Local energies for the transverse-field Ising model on a triangular prism

The bonds ⟨ij⟩ are 1–2, 1–3, 1–4, 2–3, 2–5, 3–6, 4–5, 4–6, 5–6. With Pauli matrices, H = Σ J ZᵢZⱼ − Σ h Xᵢ. Enclose the lowest eigenvalue E₀ for
  (a) J = −1; h = 3
  (b) J = −1; h = 2

Bounds are rounded outwards (lower ones down, upper ones up). Percentages come from the rounded numbers as printed.

(a) No off-diagonal element is positive, so by Perron–Frobenius some ground state is nonnegative and has every symmetry. Up to the site permutations (1 5 3 4 2 6) and (1 2)(4 5), and flipping all spins, the amplitudes (with their weights) are ψ₁ on ↑↑↑↑↑↑ (2), ψ₂ on ↓↑↑↑↑↑ (12), ψ₃ on ↓↓↑↑↑↑ (12), ψ₄ on ↓↑↑↓↑↑ (6), ψ₅ on ↓↑↑↑↓↑ (12), ψ₆ on ↓↓↓↑↑↑ (2), ψ₇ on ↓↓↑↓↑↑ (12), ψ₈ on ↓↓↑↑↑↓ (6). The weight w counts the configurations that share an amplitude. H is symmetric for the squared norm Σ wψ², and ⟨H⟩ = Σ wψ(Hψ)/Σ wψ². On the amplitudes, H acts as
  (Hψ)₁ = −9ψ₁ − 18ψ₂
  (Hψ)₂ = −3ψ₁ − 3ψ₂ − 6ψ₃ − 3ψ₄ − 6ψ₅
  (Hψ)₃ = −6ψ₂ − ψ₃ − 3ψ₆ − 6ψ₇ − 3ψ₈
  (Hψ)₄ = −6ψ₂ − ψ₄ − 12ψ₇
  (Hψ)₅ = −6ψ₂ + 3ψ₅ − 6ψ₇ − 6ψ₈
  (Hψ)₆ = −18ψ₃ − 3ψ₆
  (Hψ)₇ = −6ψ₃ − 6ψ₄ − 6ψ₅ + ψ₇
  (Hψ)₈ = −6ψ₃ − 12ψ₅ + 5ψ₈
The row sums are −27, −21, −19, −19, −15, −21, −17, −13, so E₀ ≥ −27 (Gershgorin).

For any positive ψ, the lowest level is a weighted average of the entry-by-entry ratios Hψ/ψ, as the overlap of ψ with that nonnegative ground state shows. So the least ratio is a lower bound (Barta), while ⟨H⟩ is an upper bound. ψ = (5, 3, 3, 3, 2, 3, 3, 2) gives Hψ = (−99, −63, −54, −57, −42, −63, −45, −32), with ratios −19.8, −21, −18, −19, −21, −21, −15, −16. The least gives E₀ ≥ −21, and ⟨H⟩ = (−990 − 2268 − 1944 − 1026 − 1008 − 378 − 1620 − 384)/(50 + 108 + 108 + 54 + 48 + 18 + 108 + 24) = −687/37 ≤ −18.5675.

ψ = (18, 10, 8, 8, 6, 9, 7, 5) gives Hψ = (−342, −192, −152, −152, −114, −171, −125, −95), with ratios of about −19, −19.2, −19, −19, −19, −19, −17.86, −19. The least gives E₀ ≥ −96/5 = −19.2, and ⟨H⟩ = (−12312 − 23040 − 14592 − 7296 − 8208 − 3078 − 10500 − 2850)/(648 + 1200 + 768 + 384 + 432 + 162 + 588 + 150) = −6823/361 ≤ −18.9002.

Hence −19.2 ≤ E₀ ≤ −18.9002, a gap of 3.0% of the trial energy's depth below the best unsymmetrized configuration (at −9). Numerically (uncertified) E₀ ≈ −18.9114, so the lower bound has 96% of the slack.

(b) Now
  (Hψ)₁ = −9ψ₁ − 12ψ₂
  (Hψ)₂ = −2ψ₁ − 3ψ₂ − 4ψ₃ − 2ψ₄ − 4ψ₅
  (Hψ)₃ = −4ψ₂ − ψ₃ − 2ψ₆ − 4ψ₇ − 2ψ₈
  (Hψ)₄ = −4ψ₂ − ψ₄ − 8ψ₇
  (Hψ)₅ = −4ψ₂ + 3ψ₅ − 4ψ₇ − 4ψ₈
  (Hψ)₆ = −12ψ₃ − 3ψ₆
  (Hψ)₇ = −4ψ₃ − 4ψ₄ − 4ψ₅ + ψ₇
  (Hψ)₈ = −4ψ₃ − 8ψ₅ + 5ψ₈
The row sums are −21, −15, −13, −13, −9, −15, −11, −7, so E₀ ≥ −21.

ψ = (6, 3, 2, 2, 2, 2, 2, 2) gives Hψ = (−90, −41, −30, −30, −22, −30, −22, −14), with ratios of about −15, −13.67, −15, −15, −11, −15, −11, −7. The least gives E₀ ≥ −15, and ⟨H⟩ = (−1080 − 1476 − 720 − 360 − 528 − 120 − 528 − 168)/(72 + 108 + 48 + 24 + 48 + 8 + 48 + 24) = −249/19 ≤ −13.1052.

ψ = (15, 6, 4, 4, 3, 5, 3, 3) gives Hψ = (−207, −84, −56, −52, −39, −63, −41, −25), with ratios of about −13.8, −14, −14, −13, −13, −12.6, −13.67, −8.33. The least gives E₀ ≥ −14, and ⟨H⟩ = (−6210 − 6048 − 2688 − 1248 − 1404 − 630 − 1476 − 450)/(450 + 432 + 192 + 96 + 108 + 50 + 108 + 54) ≤ −13.5261.

Hence −14 ≤ E₀ ≤ −13.5261, a gap of 10% of the trial energy's depth below the best unsymmetrized configuration (at −9). Numerically E₀ ≈ −13.6103, so the lower bound has 82% of the slack.